Raising a lower bound with dressed operators: one B–H σ bond and two B–N π bonds of iminoborane with its B–N bond stretched to 2.15 Å

Iminoborane (BH₂N, SMILES B=N), with its B–N bond stretched from 1.24 to 2.15 Å. It lies along z. Bond lengths in Å: B–H3 1.14. We keep 6 electrons in 6 localized RHF/6-31G* orbitals, and freeze the other 8. Filled in the mean field: 1 = σ(B–H3), 2 = πx(B–N), 3 = πy(B–N). Empty: 4 = πx*(B–N), 5 = πy*(B–N), 6 = σ*(B–H3).

Let a_p and b_p remove an up and a down electron from orbital p, and E_pq = a_p†a_q + b_p†b_q. Then H = Σ h_pq E_pq + ½ Σ (pq|rs) (E_pq E_rs − δ_qr E_ps) is defined by these rounded integrals, with h_pq = h_qp and (pq|rs) = (qp|rs) = (rs|pq). Any others are set to zero. That can drop small repulsion integrals. With that and the rounding, this H is only a model of the active space. Energies are in millihartree.
h11 = −2235, h22 = −2090, h33 = −2090, h44 = −1859, h55 = −1859, h66 = −1365, h16 = −72, h24 = 162, h35 = 162
(11|11) = 639, (11|22) = 215, (11|33) = 215, (11|44) = 386, (11|55) = 386, (11|66) = 609, (22|22) = 496, (22|33) = 453, (22|44) = 332, (22|55) = 313, (22|66) = 217, (33|33) = 496, (33|44) = 313, (33|55) = 332, (33|66) = 217, (44|44) = 420, (44|55) = 382, (44|66) = 374, (55|55) = 420, (55|66) = 374, (66|66) = 635
(12|12) = 7, (13|13) = 7, (14|14) = 42, (15|15) = 42, (16|16) = 139, (23|23) = 22, (24|24) = 105, (25|25) = 9, (26|26) = 4, (34|34) = 9, (35|35) = 105, (36|36) = 4, (45|45) = 19, (46|46) = 28, (56|56) = 28
(11|16) = −31, (11|24) = 88, (11|35) = 88, (22|16) = 28, (22|24) = −121, (22|35) = −104, (33|16) = 28, (33|24) = −104, (33|35) = −121, (44|16) = 64, (44|24) = 36, (44|35) = 27, (55|16) = 64, (55|24) = 27, (55|35) = 36, (66|16) = −75, (66|24) = 81, (66|35) = 81
(12|14) = 17, (12|26) = 4, (12|46) = 12, (13|15) = 17, (13|36) = 4, (13|56) = 12, (14|26) = 11, (14|46) = 31, (15|36) = 11, (15|56) = 31, (16|24) = 18, (16|35) = 18, (23|25) = −8, (23|34) = −8, (23|45) = 10, (24|35) = 88, (25|34) = 9, (25|45) = 4, (26|46) = 10, (34|45) = 4, (36|56) = 10

E₀ is the lowest energy of this finite-basis H for 6 electrons with total spin 0. ⟨H⟩ is linear in the moments γ_pq = ⟨E_pq⟩ and Γ(pq|rs) = ⟨E_pq E_rs⟩ − δ_qr γ_ps, the spin-free one- and two-electron reduced density matrices (RDMs). As H is real, we can take the state to be real, with γ_pq = γ_qp and Γ(pq|rs) = Γ(rs|pq) = Γ(qp|sr). Minimizing ⟨H⟩ over all values of the moments that meet a chosen set of necessary conditions is a semidefinite program, and gives a lower bound (the variational 2-RDM method, or bootstrap).

Our operators are the excitations E_pq, the triplet excitations M_pq = √6 b_p†a_q, the singlet pairs S_pq = b_q a_p + b_p a_q, the triplet pairs T_pq = √6 a_q a_p, the hole pairs S† and T†, and c_p = √2 a_p and c†. The square roots only clear fractions. Averaging a state over all directions of its spin leaves γ and Γ unchanged, so we always do so, for trial states too. Then γ and Γ determine the averages of our operators' products. Normal ordering gives
⟨E_pq†E_rs⟩ = δ_pr γ_qs + Γ(qp|rs)
⟨M_pq†M_rs⟩ = 3δ_pr γ_qs − Γ(qp|rs) − 2Γ(qs|rp)
⟨S_pq†S_rs⟩ = Γ(pr|qs) + Γ(ps|qr)
⟨T_pq†T_rs⟩ = Γ(pr|qs) − Γ(ps|qr)
For holes, add 2δ_pq w_rs + 2δ_rs w_pq − δ_ps w_rq − δ_rq w_ps to each Γ(pq|rs), where w = δ − γ.

The N-representability conditions that we impose are:
- Sum rules, two for the number of electrons and one for the total spin: Σ γ_pp = 6, Σ_r Γ(pq|rr) = 5γ_pq and Σ_r Γ(pr|rq) = −γ_pq.
- Box bounds: 0 ≤ γ_pp ≤ 2, 0 ≤ Γ(pp|qq) ≤ 4, and any other γ is within ±1 and Γ within ±2.
- ⟨A†A⟩ ≥ 0 for each single operator A above.
- The square O†O has ⟨O†O⟩ ≥ 0 for every real combination O of the operators in a chosen basis, so that their moment matrix ⟨A†B⟩ is positive semidefinite. It has a block for each type of operator, and the constant 1 counts as type E. Complete blocks give the P (S, T), Q (S†, T†) and G (E, M) conditions.

This H is small enough to diagonalize, so we do that first. To make a trial state, we take the main kets of the exact lowest state, and optimize and round their amplitudes. This trial state, which we don't normalize, gives an upper bound. In its kets, pq creates the singlet pair a_p†b_q† + a_q†b_p†, and pp creates a_p†b_p†.
ψ = 200|11 22 33⟩ − 45|11 22 55⟩ − 45|11 33 44⟩ − 33|11 24 35⟩ + 22|11 24 33⟩ + 21|11 22 35⟩ + 21|11 35 44⟩ + 20|11 24 55⟩ − 16|22 33 66⟩ − 7|11 44 55⟩ − 6|22 33 44⟩ − 6|22 33 55⟩ + 5|11 23 45⟩ + 4|12 33 46⟩ + 4|22 55 66⟩ + 4|33 44 66⟩ + 3|13 22 56⟩ + 3|24 35 66⟩ − 2|22 35 44⟩ − 2|22 35 66⟩ − 2|24 33 55⟩ − 2|24 33 66⟩ − 2|24 55 66⟩ − 2|35 44 66⟩ − |12 35 46⟩
Its energy is U ≈ −7860.404, and its correlation energy, counted from its first ket, is 121. The orbitals hold 1.98, 1.76, 1.76, 0.25, 0.24 and 0.02 electrons, each rounded separately. By the gap we mean U minus the lower bound, and by a gain or loss a rise or fall of the lower bound. We also solve with complete blocks beforehand, and use that bound and E₀ to judge our progress and decide when to stop.

We start with these operators in the basis:
Complete blocks: S, T
The bound is then −9120.

The solver's cost grows with the size of the moment matrix, so here we add dressed operators: fixed combinations of up to 4 terms, each of which takes only one row. To find candidates, we take the matrix that each block would have if it were complete, as 1 − θ times its value at the minimizer plus θ times its value in ψ. We search it for small submatrices with a negative eigenvalue, and round the lowest eigenvectors of the most promising. There are three ways to use each: imposing only its own square, adding it to the basis as one operator, so that it can mix with the others in its block, and adding each of its terms separately. Each way includes the one before. At each step we try each candidate as one operator, and keep the one that gains most. Afterwards we compare the three ways for the winner and a random sample of the others. Choices are made before rounding, and ties or very near ties are broken arbitrarily. Gains, losses and computed bounds follow from the rounded gaps, so a very small gain or loss shows as zero. Moments, matrix entries, weights and other diagnostics are each rounded from unrounded values, so they can disagree in the last digits, or show as zero when small. Numbers are computed in floating point unless they are called proved. Proved bounds are rounded outwards, and the windows between them come from the printed numbers. By the minimizer we mean the optimal moments, taken near their analytic centre if they aren't unique.

The dual solution is a certificate: it writes ⟨H⟩ as the bound plus nonnegative terms, such as weighted squares. A term's slack is its value in ψ, so the slacks add up to the gap and show where the bound, or ψ, falls short. In a tight certificate, an operator's square can therefore have a large weight only if the operator nearly annihilates ψ. A certificate's split into squares isn't unique, so squares that we quote in different places can come from different splits. If a square averages to −v at the minimizer, forcing it up to zero should raise the bound by about kv²/2, where k is its stiffness. A new operator often gains more than that, since it allows other squares too. One extra solve gives the stiffness of every square: 1/k = gᵀ(∇²Φ)⁻¹g, where g is the gradient of that average with respect to the independent moments, and Φ = −μ Σ log det is the interior-point solver's barrier, summed over the blocks and scalar inequalities, at the central path's point with μ = gap/200.

Step 1. The gap is 1260. We try 16 candidates, and show 6.
Terms with most slack, taking at most one from each block: the square of T23 − 0.52 T25 + 0.52 T34 + 0.27 T45 with weight 134 has 635; the square of S14 + 0.57 S12 + 0.06 S46 + 0.06 S26 with weight 216 has 169.
The off-diagonal moments that lower the minimizer's energy most, relative to ψ, are Γ(22|35) = 1.42 (0.13 in ψ; coefficient −208 in ⟨H⟩, counting every term with this moment), Γ(24|33) = 1.42 (0.15 in ψ; coefficient −208 in ⟨H⟩) and Γ(11|24) = −1.20 (−0.05 in ψ; coefficient 176 in ⟨H⟩).
The minimizer has Γ(22|33) = 2.05 (3.20 in ψ) and Γ(24|35) = −1.31 (−0.45 in ψ; coefficient 176 in ⟨H⟩). For A = T23† and B = T45†,
⟨A†A⟩ = 6 − 3γ22 − 3γ33 + Γ(22|33) − Γ(23|32) = 0.02
⟨A†B⟩ = Γ(24|35) − Γ(25|34) = −1.98, ⟨B†B⟩ = 6 − 3γ44 − 3γ55 + Γ(44|55) − Γ(45|54) = 2.10
So O = A + 0.6B has ⟨O†O⟩ = −1.6, against 1.2 in ψ.
θ | O | ⟨O†O⟩ | in ψ | k | kv²/2 | gain from its square | as one operator | as separate terms
0 | E24 + 0.9 E11 − 0.8 E33 | −4.1 | 0.41 | 36 | 303 | 78 | 78 | 95
0.7 | E23 + E45 + 0.7 E32 | −3.6 | 0.09 | 4.7 | 30 | 6 | 6 | 7
0 | M23 + M25 − M32 − M34 | −17 | 0.3 | 0.19 | 27 | 4 | 4 | 16
0 | M23 + M25 − 0.8 M32 | −7.6 | 0.43 | 0.76 | 22 | 3 | 3 | 5
0 | T23† − 0.5 T25† + 0.5 T34† | −4.2 | 0.14 | 210 | 1852 | 398 | 398 | 409
0 | T23† + 0.6 T45† | −1.6 | 1.2 | 170 | 218 | 80 | 80 | 83
We keep T23† − 0.5 T25† + 0.5 T34†.

Step 2. The gap is 862. We try 15 candidates, and show 5.
Off the diagonal, the energy is lowered most by Γ(24|35) = −1.83 (−0.45 in ψ; coefficient 176 in ⟨H⟩), Γ(11|24) = −1.32 (−0.05 in ψ; coefficient 176 in ⟨H⟩), Γ(11|35) = −1.32 (−0.06 in ψ; coefficient 176 in ⟨H⟩) and Γ(33|35) = 0.37 (0.06 in ψ; coefficient −242 in ⟨H⟩).
The minimizer has γ55 = 1.05 (0.24 in ψ) and γ44 = 1.05 (0.25 in ψ). For A = T23†, B = T45†, C = T25† and D = T34†,
⟨A†A⟩ = 6 − 3γ22 − 3γ33 + Γ(22|33) − Γ(23|32) = 1.14
⟨A†B⟩ = Γ(24|35) − Γ(25|34) = −2.74, ⟨B†B⟩ = 6 − 3γ44 − 3γ55 + Γ(44|55) − Γ(45|54) = 2.84
⟨A†C⟩ = −3γ35 + Γ(22|35) − Γ(23|52) = 0.57, ⟨B†C⟩ = −3γ24 + Γ(24|55) − Γ(25|54) = 1.30, ⟨C†C⟩ = 6 − 3γ22 − 3γ55 + Γ(22|55) − Γ(25|52) = 0.03
⟨A†D⟩ = 3γ24 + Γ(23|34) − Γ(24|33) = −0.57, ⟨B†D⟩ = 3γ35 + Γ(34|45) − Γ(35|44) = −1.30, ⟨C†D⟩ = Γ(23|54) − Γ(24|53) = 0.05, ⟨D†D⟩ = 6 − 3γ33 − 3γ44 + Γ(33|44) − Γ(34|43) = 0.03
So O = A + 0.9B − 0.8C + 0.8D has ⟨O†O⟩ = −7.1, against 3.9 in ψ.
θ | O | ⟨O†O⟩ | in ψ | k | kv²/2 | gain from its square | as one operator | as separate terms
0 | E24 + E53 + 0.9 E11 − 0.6 E33 | −7.4 | 1.6 | 16 | 438 | 133 | 133 | 155
0 | E35 + E42 + 0.7 E11 | −4.5 | 3.1 | 25 | 253 | 84 | 84 | 87
0 | M25 − 0.9 M43 | −2.5 | 2.8 | 10 | 31 | 7 | 7 | 7
0 | T23† + 0.9 T45† − 0.8 T25† + 0.8 T34† | −7.1 | 3.9 | 11 | 277 | 104 | 162 | 210
0.7 | T24† + T35† | −1.9 | 0.01 | 2.3 | 4 | 1 | 1 | 1
We keep T23† + 0.9 T45† − 0.8 T25† + 0.8 T34†.

Step 3. The gap is 700. We try 14 candidates, and show 5.
Terms with most slack: the square of S35 + 0.92 S24 − 0.87 S33 − 0.81 S22 + … with weight 36 has 156; the square of T23† − 0.58 T25† + 0.58 T34† + 0.24 T45† with weight 139 has 44.
The minimizer has Γ(11|35) = −1.30 (−0.06 in ψ; coefficient 176 in ⟨H⟩), γ33 = 1.33, γ35 = −0.10, γ55 = 0.75, Γ(11|33) = 2.51, Γ(11|55) = 1.15, Γ(13|31) = −1.04, Γ(13|51) = 0.42 and Γ(15|51) = −0.62. For O = M13 − 0.9 M15,
⟨O†O⟩ = [3γ33 − 2Γ(11|33) − Γ(13|31)] + 0.81[3γ55 − 2Γ(11|55) − Γ(15|51)] − 1.8[3γ35 − 2Γ(11|35) − Γ(13|51)] = 0.01 + 0.46 − 3.38 = −2.91, against 0.06 in ψ.
θ | O | ⟨O†O⟩ | in ψ | k | kv²/2 | gain from its square | as one operator | as separate terms
0.7 | M25 + 0.8 M23 − 0.8 M32 | −5.3 | 0.38 | 0.63 | 9 | 4 | 4 | 6
0 | M13 − 0.9 M15 | −2.9 | 0.06 | 9.1 | 38 | 21 | 21 | 25
0 | S22† + S33† | −2.6 | 0.44 | 1.9 | 6 | 4 | 4 | 4
0 | S14† + 0.8 S12† | −1.0 | 0.02 | 110 | 55 | 27 | 27 | 36
0 | T12† + T14† | −2.4 | 0.05 | 4.1 | 12 | 3 | 3 | 4
We keep S14† + 0.8 S12†. Since S12† puts an electron into the nearly full σ(B–H3), it nearly annihilates ψ, and its square averages to only 0.0047 there.

Step 4. The gap is 673. We try 16 candidates, and show 4.
The minimizer has Γ(23|23) = −0.70 (0.00 in ψ; coefficient 22 in ⟨H⟩) and Γ(22|55) = 1.76 (0.32 in ψ). For A = M25, B = M32, C = M34 and D = M23,
⟨A†A⟩ = 3γ55 − 2Γ(22|55) − Γ(25|52) = 0
⟨A†B⟩ = −3Γ(23|25) = 1.48, ⟨B†B⟩ = 3γ22 − 2Γ(22|33) − Γ(23|32) = 1.60
⟨A†C⟩ = −2Γ(23|45) − Γ(25|43) = 1.07, ⟨B†C⟩ = 3γ24 − Γ(23|34) − 2Γ(24|33) = −1.16, ⟨C†C⟩ = 3γ44 − 2Γ(33|44) − Γ(34|43) = 0.27
⟨A†D⟩ = 3γ35 − 2Γ(22|35) − Γ(23|52) = −1.34, ⟨B†D⟩ = −3Γ(23|23) = 2.09, ⟨C†D⟩ = −3Γ(23|43) = 1.31, ⟨D†D⟩ = 3γ33 − 2Γ(22|33) − Γ(23|32) = 2.17
So O = A − 0.9B − 0.9C + 0.8D has ⟨O†O⟩ = −11, against 0.2 in ψ.
θ | O | ⟨O†O⟩ | in ψ | k | kv²/2 | gain from its square | as one operator | as separate terms
0.7 | E32 + 0.9 E54 + 0.5 E23 | −2.0 | 0.05 | 8.3 | 17 | 7 | 7 | 12
0 | E11 − E22 + 0.9 E35 + 0.8 E42 | −4.7 | 0.68 | 11 | 121 | 55 | 55 | 64
0 | M25 − 0.9 M32 − 0.9 M34 + 0.8 M23 | −11 | 0.2 | 0.19 | 11 | 3 | 3 | 13
0.7 | M25 + 0.7 M23 − 0.7 M32 | −4.2 | 0.30 | 0.9 | 8 | 3 | 3 | 11
We keep E11 − E22 + 0.9 E35 + 0.8 E42. To see why E22 and E11 go together, note that E22|11 22 33⟩ = E11|11 22 33⟩. So this ket of ψ is annihilated by E22 − E11. Its square averages to 0.38 in ψ, against 3.4 for E22 alone.

Step 5. The gap is 618. We try 13 candidates, and show 6.
Slack in each block or other part of the certificate, leaving out any that rounds to zero: single operators 23, E 13, S 503, S† 1, T 47, T† 31.
Off the diagonal, the energy is lowered most by Γ(33|35) = 0.88 (0.06 in ψ; coefficient −242 in ⟨H⟩), Γ(11|24) = −0.96 (−0.05 in ψ; coefficient 176 in ⟨H⟩), Γ(24|33) = 0.65 (0.15 in ψ; coefficient −208 in ⟨H⟩) and Γ(35|35) = −0.93 (−0.29 in ψ; coefficient 105 in ⟨H⟩).
The minimizer has γ55 = 1.03 (0.24 in ψ) and Γ(13|51) = −1.18 (0.03 in ψ; coefficient 34 in ⟨H⟩). For A = T15† and B = T13†,
⟨A†A⟩ = 6 − 3γ11 − 3γ55 + Γ(11|55) − Γ(15|51) = 0
⟨A†B⟩ = −3γ35 + Γ(11|35) − Γ(13|51) = 1.48, ⟨B†B⟩ = 6 − 3γ11 − 3γ33 + Γ(11|33) − Γ(13|31) = 0.72
So O = A − 0.8B has ⟨O†O⟩ = −1.9, against 0.05 in ψ.
θ | O | ⟨O†O⟩ | in ψ | k | kv²/2 | gain from its square | as one operator | as separate terms
0 | E11 + 0.9 E24 − 0.9 E33 + 0.7 E42 | −5.0 | 0.71 | 5.1 | 64 | 21 | 54 | 244
0 | E13 + E15 | −1.9 | 0.02 | 22 | 40 | 24 | 24 | 24
0.7 | E11 − E33 + 0.9 E24 + 0.5 E42 | −4.7 | 0.34 | 6.2 | 68 | 22 | 80 | 244
0 | S33† − 0.9 S35† | −3.0 | 0.08 | 25 | 113 | 38 | 38 | 44
0 | T15† − 0.9 T13† − 0.4 T36† + 0.3 T56† | −3.0 | 0.63 | 3.0 | 14 | 9 | 9 | 11
0 | T15† − 0.8 T13† | −1.9 | 0.05 | 6.8 | 12 | 9 | 9 | 9
We keep E11 − E33 + 0.9 E24 + 0.5 E42. Note that E33|11 22 33⟩ = E11|11 22 33⟩. So this ket of ψ is annihilated by E33 − E11. Its square averages to 0.37 in ψ, against 3.4 for E33 alone.

Step 6. The gap is 538. We try 19 candidates, and show 6.
The minimizer has Γ(33|35) = 1.14 (0.06 in ψ; coefficient −242 in ⟨H⟩) and Γ(35|35) = −1.55 (−0.29 in ψ; coefficient 105 in ⟨H⟩). For A = S33†, B = S35† and C = S55†,
⟨A†A⟩ = 4 − 4γ33 + 2Γ(33|33) = 0
⟨A†B⟩ = −2γ35 + 2Γ(33|35) = 2.92, ⟨B†B⟩ = 2 − γ33 − γ55 + Γ(33|55) + Γ(35|53) = 0.05
⟨A†C⟩ = 2Γ(35|35) = −3.10, ⟨B†C⟩ = −2γ35 + 2Γ(35|55) = −1.31, ⟨C†C⟩ = 4 − 4γ55 + 2Γ(55|55) = 0.73
So O = A − 0.6B + 0.5C has ⟨O†O⟩ = −5.6, against 0.38 in ψ.
θ | O | ⟨O†O⟩ | in ψ | k | kv²/2 | gain from its square | as one operator | as separate terms
0 | E35 + E53 + 0.8 E11 − 0.7 E33 | −10 | 1.6 | 6.5 | 325 | 109 | 194 | 274
0 | E35 + 0.9 E53 + 0.5 E11 | −4.4 | 2.2 | 12 | 116 | 46 | 145 | 207
0 | M15 + 0.9 M31 − 0.9 M51 | −17 | 4.4 | 0.22 | 32 | 5 | 5 | 49
0 | S33† − 0.6 S35† + 0.5 S55† | −5.6 | 0.38 | 23 | 361 | 102 | 102 | 108
0 | S33† + 0.9 S55† | −5.0 | 1.8 | 20 | 250 | 54 | 54 | 61
0.7 | T23† − 0.8 T25† − 0.4 T34† | −1.4 | 0.07 | 8.6 | 8 | 9 | 20 | 25
We keep E35 + E53 + 0.8 E11 − 0.7 E33.

Step 7. The gap is 344. We try 15 candidates, and show 6.
Slack by part: single operators 21, E 33, S 259, T 27, T† 4.
Off the diagonal, the energy is lowered most by Γ(22|24) = 0.70 (0.08 in ψ; coefficient −242 in ⟨H⟩), Γ(24|33) = 0.65 (0.15 in ψ; coefficient −208 in ⟨H⟩), Γ(33|35) = 0.50 (0.06 in ψ; coefficient −242 in ⟨H⟩) and Γ(16|55) = −0.61 (0.00 in ψ; coefficient 128 in ⟨H⟩).
The minimizer has Γ(22|33) = 1.23 (3.20 in ψ) and Γ(23|52) = 0.47 (−0.07 in ψ; coefficient −16 in ⟨H⟩). For A = S23† and B = S25†,
⟨A†A⟩ = 2 − γ22 − γ33 + Γ(22|33) + Γ(23|32) = 0
⟨A†B⟩ = −γ35 + Γ(22|35) + Γ(23|52) = 0.71, ⟨B†B⟩ = 2 − γ22 − γ55 + Γ(22|55) + Γ(25|52) = 0
So O = A − B has ⟨O†O⟩ = −1.4, against 0.05 in ψ.
θ | O | ⟨O†O⟩ | in ψ | k | kv²/2 | gain from its square | as one operator | as separate terms
0 | M21 − 0.9 M12 − 0.5 M14 | −9.3 | 0.80 | 0.17 | 7 | 5 | 5 | 5
0 | M12 − M21 | −7.7 | 0.81 | 0.25 | 7 | 5 | 5 | 5
0.7 | M12 − 0.8 M21 | −6.2 | 0.54 | 0.40 | 8 | 5 | 5 | 5
0 | S22† + 0.9 S11† | −4.2 | 0.28 | 0.69 | 6 | 4 | 4 | 5
0 | S22† − 0.7 S24† | −1.2 | 0.07 | 33 | 24 | 29 | 29 | 32
0 | S23† − S25† | −1.4 | 0.05 | 24 | 24 | 13 | 13 | 20
We keep S22† − 0.7 S24†.

Step 8. The gap is 315. We try 13 candidates, and show 5.
The minimizer has Γ(16|22) = −1.43 (−0.01 in ψ; coefficient 56 in ⟨H⟩). For A = E22, B = E16, C = E61 and D = E11,
⟨A†A⟩ = γ22 + Γ(22|22) = 2.66
⟨A†B⟩ = Γ(16|22) = −1.43, ⟨B†B⟩ = γ66 + Γ(16|61) = 0.41
⟨A†C⟩ = Γ(16|22) = −1.43, ⟨B†C⟩ = Γ(16|16) = −0.42, ⟨C†C⟩ = γ11 + Γ(16|61) = 1.60
⟨A†D⟩ = Γ(11|22) = 2.88, ⟨B†D⟩ = γ16 + Γ(11|16) = −0.34, ⟨C†D⟩ = Γ(11|16) = 0.11, ⟨D†D⟩ = γ11 + Γ(11|11) = 3.19
So O = A + 0.9B + 0.7C − 0.6D has ⟨O†O⟩ = −3.4, against 1.4 in ψ.
θ | O | ⟨O†O⟩ | in ψ | k | kv²/2 | gain from its square | as one operator | as separate terms
0 | E13 + E15 | −1.3 | 0.02 | 30 | 25 | 18 | 18 | 18
0 | E22 + 0.9 E16 + 0.7 E61 − 0.6 E11 | −3.4 | 1.4 | 1.8 | 10 | 5 | 27 | 109
0.7 | M23 − M32 + 0.9 M25 − 0.9 M34 | −11 | 0.3 | 0.11 | 7 | 4 | 4 | 4
0.7 | M23 + M25 − M32 | −6.9 | 0.59 | 0.20 | 5 | 3 | 3 | 3
0 | S33† + 0.9 S22† | −2.6 | 0.40 | 1.7 | 6 | 3 | 3 | 7
We keep E22 + 0.9 E16 + 0.7 E61 − 0.6 E11. Since E16 takes an electron from the nearly empty σ*(B–H3), it nearly annihilates ψ, and its square averages to only 0.014 there.

Step 9. The gap is 288.4. We try 13 candidates, and show 6.
The minimizer has Γ(23|23) = −1.00 (0.00 in ψ; coefficient 22 in ⟨H⟩) and Γ(23|25) = −0.57 (0.00 in ψ; coefficient −16 in ⟨H⟩). For A = M23, B = M32, C = M25 and D = M34,
⟨A†A⟩ = 3γ33 − 2Γ(22|33) − Γ(23|32) = 1.72
⟨A†B⟩ = −3Γ(23|23) = 2.99, ⟨B†B⟩ = 3γ22 − 2Γ(22|33) − Γ(23|32) = 1.77
⟨A†C⟩ = 3γ35 − 2Γ(22|35) − Γ(23|52) = −1.02, ⟨B†C⟩ = −3Γ(23|25) = 1.70, ⟨C†C⟩ = 3γ55 − 2Γ(22|55) − Γ(25|52) = 1.19
⟨A†D⟩ = −3Γ(23|43) = 1.35, ⟨B†D⟩ = 3γ24 − Γ(23|34) − 2Γ(24|33) = −0.93, ⟨C†D⟩ = −2Γ(23|45) − Γ(25|43) = 0.75, ⟨D†D⟩ = 3γ44 − 2Γ(33|44) − Γ(34|43) = 0.13
So O = A − B + 0.8C − 0.8D has ⟨O†O⟩ = −11, against 0.3 in ψ.
θ | O | ⟨O†O⟩ | in ψ | k | kv²/2 | gain from its square | as one operator | as separate terms
0 | E13 + E15 | −1.2 | 0.02 | 22 | 16 | 12.7 | 12.7 | 12.7
0.7 | E13 + 0.9 E15 − 0.4 E31 | −1.6 | 0.05 | 4.4 | 5.6 | 1.2 | 1.2 | 12.9
0 | E44 + 0.8 E35 + 0.6 E53 − 0.5 E33 | −2.1 | 0.90 | 11 | 24 | 11.2 | 67.0 | 91.7
0 | M23 − M32 + 0.8 M25 − 0.8 M34 | −11 | 0.3 | 0.13 | 7.9 | 5.1 | 5.1 | 6.1
0.7 | M23 − M32 − 0.9 M34 + 0.8 M25 | −11 | 0.3 | 0.12 | 7.3 | 5.2 | 5.2 | 6.1
0 | S33† + 0.9 S22† | −3.0 | 0.40 | 1.7 | 7.7 | 4.9 | 4.9 | 7.5
We keep E44 + 0.8 E35 + 0.6 E53 − 0.5 E33.

Step 10. The gap is 221.4. We try 13 candidates, and show 5.
Terms with most slack: the square of S33 − 0.78 S35 − 0.76 S24 + 0.61 S22 + … with weight 14 has 56; the square of E11 + 0.72 E35 − 0.65 E33 + 0.52 E42 + … with weight 114 has 19.
Off the diagonal, the energy is lowered most by Γ(33|35) = 0.59 (0.06 in ψ; coefficient −242 in ⟨H⟩), Γ(24|53) = −0.21 (0.31 in ψ; coefficient 176 in ⟨H⟩) and Γ(35|66) = −0.53 (0.00 in ψ; coefficient 162 in ⟨H⟩).
The minimizer has Γ(22|24) = 0.28 (0.08 in ψ; coefficient −242 in ⟨H⟩), γ44 = 0.60 (0.25 in ψ), Γ(24|42) = −0.18 (0.13 in ψ; coefficient 105 in ⟨H⟩), γ22 = 1.53, γ24 = −0.05, Γ(22|22) = 1.51 and Γ(22|44) = 0.31. For O = S24† − 0.5 S22†,
⟨O†O⟩ = [2 − γ22 − γ44 + Γ(22|44) + Γ(24|42)] + 0.25[4 − 4γ22 + 2Γ(22|22)] − [2Γ(22|24) − 2γ24] = 0.00 + 0.23 − 0.66 = −0.43, against 0.12 in ψ.
θ | O | ⟨O†O⟩ | in ψ | k | kv²/2 | gain from its square | as one operator | as separate terms
0 | E12 − E21 | −2.5 | 0.25 | 2.9 | 9.1 | 3.1 | 3.1 | 3.3
0 | M12 + M21 | −7.4 | 0.72 | 0.35 | 10 | 3.1 | 3.1 | 3.3
0.7 | M12 + 0.8 M21 | −5.9 | 0.47 | 0.55 | 10 | 3.1 | 3.1 | 3.3
0 | S24† − 0.5 S22† | −0.43 | 0.12 | 150 | 14 | 6.6 | 10.6 | 10.6
0 | T15† − 0.9 T13† | −1.7 | 0.05 | 8.6 | 12 | 7.3 | 7.3 | 8.8
We keep S24† − 0.5 S22†.

Step 11. The gap is 210.8. We try 13 candidates, and show 5.
The minimizer has Γ(35|66) = −0.61 (0.00 in ψ; coefficient 162 in ⟨H⟩) and Γ(33|35) = 0.61 (0.06 in ψ; coefficient −242 in ⟨H⟩). For A = E66, B = E35, C = E53 and D = E33,
⟨A†A⟩ = γ66 + Γ(66|66) = 0.47
⟨A†B⟩ = Γ(35|66) = −0.61, ⟨B†B⟩ = γ55 + Γ(35|53) = 0.79
⟨A†C⟩ = Γ(35|66) = −0.61, ⟨B†C⟩ = Γ(35|35) = −0.71, ⟨C†C⟩ = γ33 + Γ(35|53) = 1.05
⟨A†D⟩ = Γ(33|66) = 0.79, ⟨B†D⟩ = γ35 + Γ(33|35) = 0.54, ⟨C†D⟩ = Γ(33|35) = 0.61, ⟨D†D⟩ = γ33 + Γ(33|33) = 2.09
So O = A + 0.8B + 0.8C − 0.6D has ⟨O†O⟩ = −2.5, against 2.2 in ψ.
θ | O | ⟨O†O⟩ | in ψ | k | kv²/2 | gain from its square | as one operator | as separate terms
0 | E66 + 0.8 E35 + 0.8 E53 − 0.6 E33 | −2.5 | 2.2 | 6.1 | 19 | 6.5 | 46.2 | 53.7
0 | E12 − 0.9 E21 | −1.2 | 0.20 | 4.1 | 3.0 | 1.5 | 1.5 | 1.7
0.7 | E15 + 0.9 E13 − 0.8 E36 − 0.6 E31 | −2.2 | 0.10 | 1.4 | 3.4 | 1.5 | 1.5 | 3.8
0 | M12 + 0.9 M21 | −3.7 | 0.59 | 0.50 | 3.4 | 1.5 | 1.5 | 1.7
0 | M36 − 0.8 M56 | −1.2 | 0.03 | 15 | 11 | 8.1 | 8.1 | 9.9
We keep E66 + 0.8 E35 + 0.8 E53 − 0.6 E33.

With 11 dressed operators, the bound is −8025.0 and the gap is 164.6. We stop here to keep the program small. The operators' squares alone would leave a gap of 537, and their separate terms (19 operators) would leave 118.7.
For comparison, a greedy search with up to 11 plain operators, which also adds many operators at once and prunes them, picks these, with the gap after each: T23†, T25† and T34† → 851; T45† → 652; the constant, E22, E24, E33, E35, E42 and E53 → 365.

Completing every block, which gives all of P, Q and G, would leave a gap of 9.41. Adding the T1 and T2 conditions as well, ⟨O†O + OO†⟩ ≥ 0 for every cubic O, would leave 1.952.

The sum-of-squares certificate for the conditions that we chose, rounded to rational numbers and verified in exact arithmetic, proves E₀ ≥ −8025.1. These are some of its main squares:
weight | operator | slack
134 | S66 + 0.23 S11 + 0.07 S44 + 0.07 S55 + … | 11
100 | S45 + 0.27 S34 + 0.24 S25 + 0.18 S23 | 1
100 | E11 + 0.78 E35 − 0.76 E33 + 0.56 E42 + … | 22
65 | T45 − 0.44 T34 + 0.4 T25 + 0.14 T23 | 4
58 | S44 + 0.34 S24 + 0.24 S22 + 0.16 S11 + … | 7
46 | S55 + 0.76 S35 + 0.23 S33 + 0.19 S11 + … | 6
Note that S45|11 24 35⟩ = S23|11 22 33⟩ and S45|11 23 45⟩ = −2 S23|11 22 33⟩. In ψ, |11 24 35⟩, |11 23 45⟩ and |11 22 33⟩ have amplitudes −33, 5 and 200, so they cancel in S45 + 0.21 S23. Its square averages to 0.058 in ψ, against 0.10 for S45 alone.

With the trial state, we have proved −8025.1 ≤ E₀ ≤ −7860.4, a window of 164.7, or 1.4 times ψ's correlation energy. Our earlier diagonalization gave E₀ ≈ −7861.5, so the lower bound is off by 163.6 and the upper by 1.1.